Raising a lower bound with cutting planes, one fixed square at a time: one C–N π bond and two lone pairs of Cu(CN)₂⁻ with its Cu–C4 bond stretched to 2.90 Å

Cu(CN)₂⁻, bent to 120°, with its Cu–C4 bond stretched from 1.83 to 2.90 Å. Bond lengths in Å: C4–N5 1.17. We keep 6 electrons in 4 localized RHF/def2-SVP orbitals, and freeze the other 50. Filled in the mean field: 1 = sp(N5), 2 = sp(C4), 3 = π(C4–N5). Empty: 4 = π*(C4–N5).

Let a_p and b_p remove an up and a down electron from orbital p, and E_pq = a_p†a_q + b_p†b_q. Then H = Σ h_pq E_pq + ½ Σ (pq|rs) (E_pq E_rs − δ_qr E_ps) is defined by these rounded integrals, with h_pq = h_qp and (pq|rs) = (qp|rs) = (rs|pq). Any others are set to zero. That can drop small repulsion integrals. With that and the rounding, this H is only a model of the active space. Energies are in millihartree.
h11 = −2552, h22 = −2071, h33 = −2387, h44 = −2063, h12 = 45, h34 = 157
(11|11) = 744, (11|22) = 250, (11|33) = 483, (11|44) = 473, (22|22) = 575, (22|33) = 367, (22|44) = 440, (33|33) = 521, (33|44) = 514, (44|44) = 550
(13|13) = 41, (14|14) = 49, (23|23) = 24, (24|24) = 54, (34|34) = 145
(11|12) = −5, (11|34) = −165, (22|34) = 108, (33|12) = −7, (33|34) = −51, (44|12) = −7, (44|34) = −9
(13|14) = −42, (13|23) = −2, (13|24) = 3, (14|23) = −4, (14|24) = −13, (23|24) = 34

E₀ is the lowest energy of this finite-basis H for 6 electrons with total spin 0. ⟨H⟩ is linear in the moments γ_pq = ⟨E_pq⟩ and Γ(pq|rs) = ⟨E_pq E_rs⟩ − δ_qr γ_ps, the spin-free one- and two-electron reduced density matrices (RDMs). As H is real, we can take the state to be real, with γ_pq = γ_qp and Γ(pq|rs) = Γ(rs|pq) = Γ(qp|sr). Minimizing ⟨H⟩ over all values of the moments that meet a chosen set of necessary conditions is a semidefinite program, and gives a lower bound (the variational 2-RDM method, or bootstrap).

Our operators are the excitations E_pq, the triplet excitations M_pq = √6 b_p†a_q, the singlet pairs S_pq = b_q a_p + b_p a_q, the triplet pairs T_pq = √6 a_q a_p, the hole pairs S† and T†, and c_p = √2 a_p and c†. The square roots only clear fractions. Averaging a state over all directions of its spin leaves γ and Γ unchanged, so we always do so, for trial states too. Then γ and Γ determine the averages of our operators' products. Normal ordering gives
⟨E_pq†E_rs⟩ = δ_pr γ_qs + Γ(qp|rs)
⟨M_pq†M_rs⟩ = 3δ_pr γ_qs − Γ(qp|rs) − 2Γ(qs|rp)
⟨S_pq†S_rs⟩ = Γ(pr|qs) + Γ(ps|qr)
⟨T_pq†T_rs⟩ = Γ(pr|qs) − Γ(ps|qr)
For holes, add 2δ_pq w_rs + 2δ_rs w_pq − δ_ps w_rq − δ_rq w_ps to each Γ(pq|rs), where w = δ − γ.

The N-representability conditions that we impose are:
- Sum rules, two for the number of electrons and one for the total spin: R = Σ γ_pp − 6, R_pq = Σ_r Γ(pq|rr) − 5γ_pq and V_pq = Σ_r Γ(pr|rq) + γ_pq are zero.
- Box bounds: 0 ≤ γ_pp ≤ 2, 0 ≤ Γ(pp|qq) ≤ 4, and any other γ is within ±1 and Γ within ±2.
- ⟨A†A⟩ ≥ 0 for each single operator A above.
- The square O†O has ⟨O†O⟩ ≥ 0 for every real combination O of the operators in a chosen basis, so that their moment matrix ⟨A†B⟩ is positive semidefinite. It has a block for each type of operator, and the constant 1 counts as type E. Complete blocks give the P (S, T), Q (S†, T†) and G (E, M) conditions. With only two holes, Q alone would already be exact.

This H is small enough to diagonalize, so we do that first. To make a trial state, we take the main kets of the exact lowest state, and optimize and round their amplitudes. This trial state, which we don't normalize, gives an upper bound. In its kets, pq creates the singlet pair a_p†b_q† + a_q†b_p†, and pp creates a_p†b_p†.
ψ = 500|11 22 33⟩ − 82|11 22 44⟩ − 21|11 33 44⟩ − 15|22 33 44⟩ + 6|11 22 34⟩ − 6|12 33 44⟩
Its energy is U ≈ −7937.743, and its correlation energy, counted from its first ket, is 28. The orbitals hold 2.00, 2.00, 1.95 and 0.06 electrons, each rounded separately. By the gap we mean U minus the lower bound, and by a gain or loss a rise or fall of the lower bound. We also solve with complete blocks beforehand, and use that bound and E₀ to judge our progress and decide when to stop.

We start with the operators that come nearest to annihilating ψ, those whose ⟨A†A⟩ in ψ is under 0.5 times its average over all states with this number and spin:
Block E: all but the constant, E11, E22, E33, E41, E42 and E43
Block M: all but M41, M42 and M43
Block S: S14, S24, S34, S44
Block S†: all but S44†
Block T: T14, T24, T34
Block c: c4
Block c†: all but c4†
The bound is then −8458.

Instead of enlarging the basis, we now add cutting planes: single conditions ⟨O†O⟩ ≥ 0, in which O has up to 3 terms with fixed coefficients. The most violated cut on a few operators is the lowest eigenvector of their moment matrix at the minimizer. We also try 1 − θ times that matrix plus θ times the trial state's, which favours an O that nearly annihilates ψ. The eigenvectors are scaled and rounded to integers.

If the square averages to −v at the minimizer and to s in ψ, then moving the minimizer a fraction v/(v + s) of the way to ψ satisfies the cut. So its gain has the ceiling gap × v/(v + s). At each step we search all the operators, in the basis or not, for small sets that give a violated cut, and shortlist up to ten by cheap estimates that use ψ. We make their cuts for θ = 0, 0.5, 0.8 and 0.95, and discard any that the minimizer satisfies. We try the rest by solving again, and keep the best. Those that we show or work through are picked afterwards: the winner, and a random sample that favours cuts from the same set. Choices are made before rounding, and ties or very near ties are broken arbitrarily. Gains, losses and computed bounds follow from the rounded gaps, so a very small gain or loss shows as zero. Moments, matrix entries, weights and other diagnostics are each rounded from unrounded values, so they can disagree in the last digits, or show as zero when small. Numbers are computed in floating point unless they are called proved. Proved bounds are rounded outwards, and the windows between them come from the printed numbers, as do percentages. By the minimizer we mean the optimal moments, taken near their analytic centre if they aren't unique.

The dual solution is a certificate: it writes ⟨H⟩ as the bound plus nonnegative terms, such as weighted squares. A term's slack is its value in ψ, so the slacks add up to the gap and show where the bound, or ψ, falls short. In a tight certificate, an operator's square can therefore have a large weight only if the operator nearly annihilates ψ. A certificate's split into squares isn't unique, so squares that we quote in different places can come from different splits.

Step 1. The gap is 520. We try 21 cuts, and show 6.
Slack in each block or other part of the certificate, leaving out any that rounds to zero: box bounds 496, single operators 10, E 2, M 4, S† 7, c† 1.
The minimizer has Γ(34|34) = −2 (−0.32 in ψ; coefficient 145 in ⟨H⟩, counting every term with this moment). For A = M34 and B = M43,
⟨A†A⟩ = 3γ44 − 2Γ(33|44) − Γ(34|43) = 0
⟨A†B⟩ = −3Γ(34|34) = 6, ⟨B†B⟩ = 3γ33 − 2Γ(33|44) − Γ(34|43) = 6
In ψ, these entries are 0.16; 0.96, 5.82.
θ | O | ⟨O†O⟩ | in ψ | ceiling | gain
0 | 2A − B | −18 | 2.6 | 454 | 217
0.8 | 3A − B | −30 | 1.5 | 495 | 241
0.95 | 5A − B | −54 | 0.2 | 518 | 261
0.5 | 2 E34 + E43 | −6.0 | 0.88 | 453 | 217
0.8 | 3 S44 + S33 | −20 | 1.1 | 493 | 199
0.8 | 2 S11† + 2 S33† + S44† | −28 | 1.5 | 494 | 171
We keep the square of 5 M34 − M43. To see why M34 and M43 go together, note that M34|11 22 44⟩ = −M43|11 22 33⟩. These kets have amplitudes −82 and 500 in ψ, so they cancel in M34 − 0.16 M43. Its square averages to 0.0001 in ψ, against 0.16 for M34 alone.

Step 2. The gap is 259.3. We try 18 cuts, and show 8.
Terms with most slack, taking at most one from each block: 54(2 + Γ(24|24)) has 104; 49(2 + Γ(14|14)) has 95.
The minimizer has Γ(14|14) = −2 (−0.06 in ψ; coefficient 49 in ⟨H⟩) and Γ(24|24) = −2 (−0.08 in ψ; coefficient 54 in ⟨H⟩). For A = S11†, B = S22† and C = S44†,
⟨A†A⟩ = 4 − 4γ11 + 2Γ(11|11) = 0
⟨A†B⟩ = 2Γ(12|12) = 0, ⟨B†B⟩ = 4 − 4γ22 + 2Γ(22|22) = 0
⟨A†C⟩ = 2Γ(14|14) = −4, ⟨B†C⟩ = 2Γ(24|24) = −4, ⟨C†C⟩ = 4 − 4γ44 + 2Γ(44|44) = 4
In ψ, these entries are 0.00; 0.005, 0.01; −0.12, −0.16, 3.88.
θ | O | ⟨O†O⟩ | in ψ | ceiling | gain
0 | A + B + C | −12 | 3.3 | 203 | 147.0
0.8 | 2A + 2B + C | −28 | 2.8 | 236 | 171.5
0.95 | 5A + 5B + C | −76 | 1.6 | 254 | 186.2
0.5 | E14 − E24 − E42 | −6.0 | 1.7 | 202 | 78.0
0.95 | 7 M14 − 5 M24 − M41 | −138 | 3.6 | 253 | 121.5
0.95 | 6 M24 − 4 M14 − M42 | −114 | 3.1 | 252 | 129.0
0.5 | 2 S44 + S11 − S12 | −26 | 5.8 | 212 | 84.5
0.8 | 3 S44 − S12 + S22 | −42 | 5.8 | 228 | 91.0
We keep the square of 5 S11† + 5 S22† + S44†. Since S22† puts an electron into the nearly full sp(C4), it nearly annihilates ψ, and its square averages to only 0.0068 there.

Step 3. The gap is 73.1. We try 27 cuts, and show 6.
Slack by part: box bounds 62, single operators 2, E 2, M 2, cuts 5.
The minimizer has Γ(14|24) = 2 (0.02 in ψ; coefficient −26 in ⟨H⟩). For A = M14 and B = M42,
⟨A†A⟩ = 3γ44 − 2Γ(11|44) − Γ(14|41) = 0
⟨A†B⟩ = −3Γ(14|24) = −6, ⟨B†B⟩ = 3γ22 − 2Γ(22|44) − Γ(24|42) = 6
In ψ, these entries are 0.006; −0.07, 5.83.
θ | O | ⟨O†O⟩ | in ψ | ceiling | gain
0 | 2A + B | −18 | 5.6 | 56 | 39.0
0.8 | 4A + B | −42 | 5.4 | 65 | 45.5
0.95 | 12A + B | −138 | 5.0 | 71 | 49.9
0.8 | 4 E24 − E41 + E42 | −28 | 3.1 | 66 | 17.5
0 | 2 S44 − S12 + S22 | −26 | 5.6 | 60 | 16.3
0 | S12 − S44 | −6.0 | 2.0 | 55 | 39.0
We keep the square of 12 M14 + M42. Since M14 puts an electron into the nearly full sp(N5), it nearly annihilates ψ, and its square averages to only 0.0061 there.

Step 4. The gap is 23.22. We try 22 cuts, and show 7.
Slack by part: box bounds 9.8, single operators 1.6, E 1.6, M 2.1, cuts 6.6, S 0.1, S† 1.2, T 0.1, c† 0.1.
The minimizer has Γ(24|24) = −2 (−0.08 in ψ; coefficient 54 in ⟨H⟩). For A = E24 and B = E42,
⟨A†A⟩ = γ44 + Γ(24|42) = 0
⟨A†B⟩ = Γ(24|24) = −2, ⟨B†B⟩ = γ22 + Γ(24|42) = 2
In ψ, these entries are 0.004; −0.082, 1.94.
θ | O | ⟨O†O⟩ | in ψ | ceiling | gain
0 | 2A + B | −6.0 | 1.6 | 18.3 | 7.50
0.8 | 4A + B | −14 | 1.3 | 21.2 | 8.75
0.95 | 9A + B | −34 | 0.8 | 22.7 | 9.44
0.95 | 31 M14 + M41 | −329 | 23 | 21.7 | 6.35
0.5 | 3 S44 − S11 + S22 | −38 | 8.7 | 18.9 | 7.83
0.5 | 2 S11† − 2 S22† − S44† | −26 | 3.7 | 20.3 | 8.25
0 | 2 S22† + S44† | −12 | 3.3 | 18.2 | 7.50
We keep the square of 9 E24 + E42.

Step 5. The gap is 13.78. We try 16 cuts, and show 5.
Slack by part: box bounds 0.2, single operators 1.6, E 1.5, cuts 6.8, M 1.9, S† 1.7, c† 0.1.
Terms with most slack: the square of S11† + S22† + 0.2 S44† with weight 61 has 3.9; the square of M14 + 0.08 M42 with weight 52 has 1.8; the square of S33† − 0.58 S34† − 0.41 S12† + 0.24 S22† + … with weight 16 has 1.7.
The minimizer has γ44 = 0 (0.06 in ψ). For A = E34 and B = E43,
⟨A†A⟩ = γ44 + Γ(34|43) = 0
⟨A†B⟩ = Γ(34|34) = −0.200, ⟨B†B⟩ = γ33 + Γ(34|43) = 2
In ψ, these entries are 0.052777; −0.3184, 1.942.
θ | O | ⟨O†O⟩ | in ψ | ceiling | gain
0 | 9A + B | −1.6 | 0.49 | 10.5 | 2.43
0.5 | 7A + B | −0.80 | 0.070 | 12.7 | 3.05
0.95 | 6A + B | −0.40 | 0.021 | 13.1 | 2.78
0.5 | 6 S33† + 3 S11† + S44† | −1.9 | 0.02 | 13.6 | 2.84
0.95 | 19 S33† + 3 S44† | −10 | 0.1 | 13.6 | 4.86
We keep the square of 19 S33† + 3 S44†. Note that S33†|11 22 44⟩ = S44†|11 22 33⟩. These kets have amplitudes −82 and 500 in ψ, so they cancel in S33† + 0.16 S44†. Its square averages to 0.0001 in ψ, against 0.10 for S33† alone.

Step 6. The gap is 8.92. We try 16 cuts, and show 7.
The minimizer has Γ(23|23) = −0.004 (0.013 in ψ; coefficient 24 in ⟨H⟩) and Γ(34|34) = −0.347 (−0.318 in ψ; coefficient 145 in ⟨H⟩). For A = S22†, B = S33† and C = S44†,
⟨A†A⟩ = 4 − 4γ22 + 2Γ(22|22) = 0.00
⟨A†B⟩ = 2Γ(23|23) = −0.008, ⟨B†B⟩ = 4 − 4γ33 + 2Γ(33|33) = 0.122
⟨A†C⟩ = 2Γ(24|24) = −0.22, ⟨B†C⟩ = 2Γ(34|34) = −0.69, ⟨C†C⟩ = 4 − 4γ44 + 2Γ(44|44) = 3.87
In ψ, these entries are 0.007; 0.027, 0.104; −0.163, −0.637, 3.88.
θ | O | ⟨O†O⟩ | in ψ | ceiling | gain
0 | 4A + 4B + C | −1.7 | 0.12 | 8.3 | 0.52
0.5 | 5A + 4B + C | −2.2 | 0.07 | 8.6 | 0.53
0.8 | 10A + 9B + 2C | −10 | <0.1 | 8.9 | 0.58
0.95 | 16A + 14B + 3C | −24 | <0.1 | 8.9 | 0.60
0.8 | 40 E24 + 2 E42 − E41 | −14 | 0.7 | 8.5 | 0.44
0.5 | 18 M24 − M42 | −5.7 | 0.62 | 8.0 | 0.27
0.5 | 5 S11† + 5 S33† + S44† | −2.2 | <0.01 | 8.9 | 1.96
We keep the square of 5 S11† + 5 S33† + S44†.

Step 7. The gap is 6.96. We try 19 cuts, and show 7.
Slack by part: E 0.7, cuts 5.1, M 1.0, S† 0.2.
Terms with most slack: the square of M14 + 0.08 M42 with weight 52 has 1.8; the square of S11† + S22† + 0.2 S44† with weight 28 has 1.8.
The minimizer has Γ(24|24) = −0.14 (−0.08 in ψ; coefficient 54 in ⟨H⟩) and Γ(23|23) = −0.003 (0.013 in ψ; coefficient 24 in ⟨H⟩). For A = S22†, B = S33† and C = S44†,
⟨A†A⟩ = 4 − 4γ22 + 2Γ(22|22) = 0.00
⟨A†B⟩ = 2Γ(23|23) = −0.006, ⟨B†B⟩ = 4 − 4γ33 + 2Γ(33|33) = 0.131
⟨A†C⟩ = 2Γ(24|24) = −0.288, ⟨B†C⟩ = 2Γ(34|34) = −0.716, ⟨C†C⟩ = 4 − 4γ44 + 2Γ(44|44) = 3.83
In ψ, these entries are 0.007; 0.027, 0.104; −0.163, −0.637, 3.88.
θ | O | ⟨O†O⟩ | in ψ | ceiling | gain
0 | 4A + 3B + C | −1.7 | 0.45 | 5.5 | 1.15
0.5 | 5A + 4B + C | −2.9 | 0.07 | 6.8 | 3.60
0.95 | 10A + 9B + 2C | −12 | <0.1 | 7.0 | 4.28
0.95 | 40 E24 + 2 E42 − E41 | −8.8 | 0.73 | 6.4 | 0.58
0.5 | 28 M24 − 2 M42 + M41 | −32 | 6.5 | 5.8 | 4.10
0.95 | 21 M24 − M42 | −9.2 | 0.45 | 6.6 | 1.52
0.95 | 22 S22† + S44† | −8.7 | 0.02 | 6.9 | 2.13
We keep the square of 10 S22† + 9 S33† + 2 S44†.

Step 8. The gap is 2.681. We try 17 cuts, and show 7.
Terms with most slack: the square of M14 + 0.08 M42 with weight 52 has 1.8; the square of E23 + 0.88 E13 − 0.39 E24 + 0.37 E14 + … with weight 129 has 0.5.
The minimizer has Γ(14|24) = 0.11 (0.02 in ψ; coefficient −26 in ⟨H⟩) and Γ(34|34) = −0.352 (−0.318 in ψ; coefficient 145 in ⟨H⟩). For A = S12†, B = S33† and C = S44†,
⟨A†A⟩ = 2 − γ11 − γ22 + Γ(11|22) + Γ(12|21) = 0.00
⟨A†B⟩ = 2Γ(13|23) = 0.004, ⟨B†B⟩ = 4 − 4γ33 + 2Γ(33|33) = 0.127
⟨A†C⟩ = 2Γ(14|24) = 0.23, ⟨B†C⟩ = 2Γ(34|34) = −0.70, ⟨C†C⟩ = 4 − 4γ44 + 2Γ(44|44) = 3.84
In ψ, these entries are 0.0006; −0.00764, 0.1044; 0.0466, −0.6368, 3.883.
θ | O | ⟨O†O⟩ | in ψ | ceiling | gain
0 | 5A − 4B − C | −2.2 | 0.31 | 2.35 | 0.424
0.5 | 5A − 5B − C | −2.5 | 0.06 | 2.62 | 1.245
0.95 | 12A − 11B − 2C | −12 | <0.1 | 2.68 | 1.770
0.8 | 17 E24 − 8 E14 + E42 | −1.6 | 0.45 | 2.09 | 0.191
0.5 | 12 M24 − 10 M14 − M42 | −4.9 | 2.0 | 1.90 | 0.679
0.95 | 26 S12† − 18 S11† − S44† | −13 | 0.1 | 2.66 | 1.849
0.95 | 40 S12† − S44† | −14 | 1.0 | 2.50 | 1.423
We keep the square of 26 S12† − 18 S11† − S44†. Note that S11†|22 33 44⟩ = S44†|11 22 33⟩. These kets have amplitudes −15 and 500 in ψ, so they cancel in S11† + 0.03 S44†. Its square averages to 0 in ψ, against 0.0035 for S11† alone.

Step 9. The gap is 0.832. We try 14 cuts, and show 7.
Terms with most slack: the square of E23 − 0.71 E24 + 0.55 E13 − 0.21 E32 + … with weight 109 has 0.34; the square of M14 + 0.08 M42 with weight 5.2 has 0.18.
The minimizer has Γ(14|24) = 0.13 (0.02 in ψ; coefficient −26 in ⟨H⟩) and Γ(11|22) = 3.966 (3.989 in ψ). For A = S12†, B = S22† and C = S44†,
⟨A†A⟩ = 2 − γ11 − γ22 + Γ(11|22) + Γ(12|21) = 0.009
⟨A†B⟩ = −2γ12 + 2Γ(12|22) = −0.002, ⟨B†B⟩ = 4 − 4γ22 + 2Γ(22|22) = 0.0104
⟨A†C⟩ = 2Γ(14|24) = 0.267, ⟨B†C⟩ = 2Γ(24|24) = −0.188, ⟨C†C⟩ = 4 − 4γ44 + 2Γ(44|44) = 3.84
In ψ, these entries are 0.0006; −0.00196, 0.0068; 0.0466, −0.163, 3.88.
θ | O | ⟨O†O⟩ | in ψ | ceiling | gain
0 | 9A − 6B − C | −1.9 | 1.6 | 0.45 | 0.111
0.5 | 11A − 9B − C | −3.1 | 0.93 | 0.64 | 0.166
0.8 | 14A − 14B − C | −4.3 | 0.23 | 0.79 | 0.235
0.95 | 17B − 16A + C | −4.7 | 0.03 | 0.83 | 0.413
0 | 5 S12† − 4 S33† − S44† | −1.5 | 0.31 | 0.69 | 0.130
0.95 | T12† + T34† | −0.047 | 0 | 0.83 | 0.227
0.8 | T13† − T14† | −0.029 | 0 | 0.83 | 0.249
We keep the square of 17 S22† − 16 S12† + S44†. Note that S22†|11 33 44⟩ = S44†|11 22 33⟩. These kets have amplitudes −21 and 500 in ψ, so they cancel in S22† + 0.042 S44†. Its square averages to 0 in ψ, against 0.0068 for S22† alone.

Step 10. The gap is 0.419. We try 17 cuts, and show 4.
Terms with most slack: the square of E13 + 0.74 E23 + 0.49 E14 − 0.34 E24 + … with weight 126 has 0.21; the square of M13 + 0.87 M14 − 0.61 M23 + 0.54 M24 + … with weight 21 has 0.07.
The minimizer has γ33 = 1.974 (1.948 in ψ). For A = T12† and B = T34†,
⟨A†A⟩ = 6 − 3γ11 − 3γ22 + Γ(11|22) − Γ(12|21) = 0
⟨A†B⟩ = Γ(13|24) − Γ(14|23) = −0.0041, ⟨B†B⟩ = 6 − 3γ33 − 3γ44 + Γ(33|44) − Γ(34|43) = 0
In ψ, these entries are 0; 0, 0.
θ | O | ⟨O†O⟩ | in ψ | ceiling | gain
0 | A + B | −0.0082 | 0 | 0.42 | 0.049
0.5 | 24 E24 − 5 E23 + E42 | −0.27 | 0.24 | 0.222 | 0.007
0.8 | 19 S22† + 14 S33† + 3 S44† | −1.9 | 0.03 | 0.41 | 0.019
0 | 25 S22† + S44† | −0.75 | 0.010 | 0.41 | 0.015
We keep the square of T12† + T34†.

Step 11. The gap is 0.370. We try 20 cuts, and show 8.
Slack by part: E 0.310, cuts 0.053, S† 0.007.
The minimizer has γ33 = 1.99 (1.95 in ψ). For A = S33†, B = S22† and C = S44†,
⟨A†A⟩ = 4 − 4γ33 + 2Γ(33|33) = 0.0261
⟨A†B⟩ = 2Γ(23|23) = 0.00675, ⟨B†B⟩ = 4 − 4γ22 + 2Γ(22|22) = 0.0024
⟨A†C⟩ = 2Γ(34|34) = −0.396, ⟨B†C⟩ = 2Γ(24|24) = −0.1297, ⟨C†C⟩ = 4 − 4γ44 + 2Γ(44|44) = 3.97
In ψ, these entries are 0.104437; 0.026746, 0.00685; −0.63681, −0.1631, 3.883.
θ | O | ⟨O†O⟩ | in ψ | ceiling | gain
0 | 8A + 3B + C | −1.1 | 0.74 | 0.221 | 0.032
0.5 | 6A + 4B + C | −0.52 | 0.090 | 0.32 | 0.062
0.8 | 6B + 5A + C | −0.40 | 0.020 | 0.35 | 0.075
0.95 | 14B + 9A + 2C | −1.4 | 0.02 | 0.36 | 0.081
0.5 | 24 E24 − 4 E23 + E42 | −0.41 | 0.21 | 0.245 | 0.030
0.8 | 13 M34 − 2 M43 | −0.41 | 0.10 | 0.30 | 0.042
0.8 | 24 S22† + S44† | −0.87 | <0.001 | 0.37 | 0.071
0.8 | 13 S33† + 2 S44† | −0.30 | 0.068 | 0.30 | 0.063
We keep the square of 14 S22† + 9 S33† + 2 S44†.

Steps 12 and 13, showing only what we keep:
step | gap | θ | O | ⟨O†O⟩ | in ψ | ceiling | gain
12 | 0.289 | 0 | T13† − T14† | −0.0077 | 0 | 0.289 | 0.223
13 | 0.066 | 0 | 6 M34 − M43 | −0.026 | 0.0015 | 0.062 | 0.015

With 13 cuts, the bound is −7937.794 and the gap is 0.051. We stop here, because the gap meets our target of 0.052. We did try 4 more cuts, which would have gained up to 0.006, but we leave them out. These are the cuts' weights in the final certificate, and what each is now worth:
step | gain when added | weight now | loss if removed now
1 | 261 | 0 | 0.000
2 | 186.2 | 0 | 0.000
3 | 49.9 | 0 | 0.000
4 | 9.44 | 0 | 0.000
5 | 4.86 | 0.25 | 0.334
6 | 1.96 | 2.1 | 3.79
7 | 4.28 | 0 | 0.000
8 | 1.849 | 0.083 | 0.008
9 | 0.413 | 0.27 | 0.028
10 | 0.049 | 4.5 | 0.014
11 | 0.081 | 0.32 | 0.315
12 | 0.223 | 95 | 0.238
13 | 0.015 | 0.64 | 0.015
Putting the cuts' terms into the basis instead (8 more operators), so that the solver can choose the coefficients, leaves a gap of 0.002.

For comparison, we can always take the most violated cut that we find, with θ = 0. To offset the factors √6, we divide the violations in blocks M, T and T† by 3 before comparing them. That gives these cuts and gaps: 2 S44 + S11 − S12 → 436; 2 S44 + S11 + S22 → 367; 2 S44 − S12 + S22 → 320; 2 S44 + S33 → 102.8; 4 S44 + S11 + S33 → 98.2; S22† + S33† + S44† → 78.3; 4 S44 + S22 + S33 → 73.3; 2 S12† − 2 S33† − S44† → 50.0; 3 S33† + S44† → 43.7; 2 S11† + 2 S22† + S44† → 42.4. After as many cuts, the search above had 0.370.

Completing every block, which gives all of P, Q and G, would leave a gap of 0.002. Adding the T1 and T2 conditions as well, ⟨O†O + OO†⟩ ≥ 0 for every cubic O, would leave 0.002.

For a proof in whole numbers, we take the conditions that we chose, and leave out operators or split blocks wherever that loses little. We then search for whole numbers near their sum-of-squares certificate for 4000⟨H⟩, by lattice reduction and simulated annealing, having found nothing good enough for 40⟨H⟩, 100⟨H⟩, 400⟨H⟩ or 1000⟨H⟩. Each Gram matrix Z below is given by its lower triangle. It is positive semidefinite, since in Gaussian elimination every pivot is positive, and so Σ Z_AB ⟨A†B⟩ ≥ 0.

E23: 258071
E24: 67042 18422
E32: −55202 −14280 11817
E13: 41716 12000 −8844 8609
E14: −16000 −3860 3416 −2542 1406
E31: 7322 1696 −1576 906 −512 263
Pivots: 258071, 1006, 5.5, 506, 89, 7.3

S12†: 1160225
S34†: −4556 1149565
S11†: −82928 −83744 1129752
S22†: 369072 75140 0 366256
S33†: −3239 −84000 −204453 −67091 58122
Pivots: 1160225, 1149547, 1117676, 242835, 3.7

S13†: 1933089
S23†: −110998 1351342
S14†: −394729 0 1149223
S24†: 0 268479 −110998 899476
Pivots: 1933089, 1344968, 1068239, 835270

Single squares, with |O|² = O†O: 1759|6 M34 − M43|² + 1109|19 S33† + 3 S44†|² + 9800|5 S11† + 5 S33† + S44†|² + 1625|17 S22† − 16 S12† + S44†|² + 942|14 S22† + 9 S33† + 2 S44†|² + 14860|T12† + T34†|² + 428792|T13† − T14†|²
Sum rules: 415246 R − 568812 R11 + 165996 R12 − 22273 R22 + 138931 R33 + 327042 R34 + 882797 R44 − 692692 V11 + 125716 V12 − 868753 V22 − 656477 V33 − 399042 V34 + 166855 V44
Subtract the averages of all these from 4000⟨H⟩. For example, these coefficients of 4000⟨H⟩ split as follows:
γ34: 1256000 = 129000 (E) + 2572752 (single squares) + 588500 (S†) − 2034252 (sum rules)
Γ(11|34): −1320000 = −857584 (single squares) − 789458 (S†) + 327042 (sum rules)
Γ(13|31): 164000 = 8872 (E) − 428792 (single squares) + 1933089 (S†) − 1349169 (sum rules)
Γ(14|14): 196000 = 196000 (single squares)
Γ(14|41): 196000 = 1406 (E) − 428792 (single squares) + 1149223 (S†) − 525837 (sum rules)
Γ(22|34): 864000 = 536958 (S†) + 327042 (sum rules)
Γ(23|32): 96000 = 269888 (E) + 1351342 (S†) − 1525230 (sum rules)
Γ(24|24): 216000 = 216004 (single squares) − 4 (remainder)
Γ(24|42): 216000 = 18422 (E) + 899476 (S†) − 701898 (sum rules)
Γ(34|34): 580000 = 580000 (single squares)
The remainder is −31751036 − 27γ33 + 80Γ(12|21) − 4Γ(24|24) + 13Γ(33|44), which by the box bounds is at least −31751258.
So E₀ ≥ −31751258/4000. The computed bound was −7937.794, so this shorter proof gives up 0.021.

With the trial state, we have proved −7937.815 ≤ E₀ ≤ −7937.743, a window of 0.072, or 0.26% of ψ's correlation energy. Our earlier diagonalization gave E₀ ≈ −7937.745, so the lower bound is off by 0.070 and the upper by 0.002.